A Delsarte–Yudin test of 12 mutually unbiased bases in dimension 13 as a ground state of 1/r² on ℂP¹²

N = 156 pure states of a system with 13 levels act as classical particles. Unit vectors x and y have the distance r = √(1 − |⟨x,y⟩|²). The energy E sums 1/r² over all 12090 pairs, and E₀ is its minimum. The candidate is 12 of the 14 mutually unbiased bases that are known to exist here.

Bounds are rounded outwards (lower ones down, upper ones up). Unlike other decimals, differences from a bound (also as percentages) use its printed value.

A vector is orthogonal to the 12 others of its basis, and has squared overlap 1/13 with the 143 in other bases.

With t = |⟨x,y⟩|², a pair has f(t) = 1/(1 − t). The zonal polynomials of ℂP¹² are P₁ = (13t − 1)/12, P₂ = (105t² − 28t + 1)/78, P₃ = (680t³ − 360t² + 45t − 1)/364, … Decimals are calculated from unrounded values, and then rounded.
t | partners n | f | P₁ | P₂ | P₃
0 | 12 | 1 | −1/12 | 1/78 | −1/364
1/13 | 143 | 13/12 | 0 | −15/2197 | 352/199927
So E/N = ½ Σ n f = 2003/24. The candidate's structure factors S_k = 1 + Σ n P_k are S₁ = 0, S₂ = 30/169, S₃ = 18744/15379, so it's a 1-design. Any configuration's S_k are sums of squares, and for h = Σ c_k P_k,
2E/N = 156c₀ − h(1) + Σ n (f − h) + Σ_(k≥1) c_k S_k.
A bound needs h ≤ f and c₁, c₂, … ≥ 0.

Interpolating f at its own 0, 1/13, 1/13 gives Newton coefficients 1, 13/12, 169/144, and h = 61/56 + (217/180) P₁ + (2197/2520) P₂. It proves E₀/N ≥ 83.3809, and misses the candidate by (c₂S₂)/2 ≈ 0.0774.

With S₁ = 0 the 155 partners have the mean t = 11/155, so Jensen's inequality suggests a tangent nearby. At t = 1/14, f = 14/13 and f′ = 196/169, so the tangent is h = 2380/2197 + (2352/2197) P₁. The slack f − h = (196/169)(t − 1/14)²/(1 − t) is nonnegative on [0, 1). Hence E₀/N ≥ (156c₀ − h(1))/2 = (156 × 2380/2197 − 28/13)/2, and
83.4201 ≤ E₀/N ≤ 83.4584.

These bounds differ by 0.0383, which is 3.5% of the 1.09 saved over random positions. Of the slack, 92.9% comes from t = 0 and 7.1% from t = 1/13. The best of 8 numerical descents stops 0.024 per particle above the candidate, so its optimality is left open here.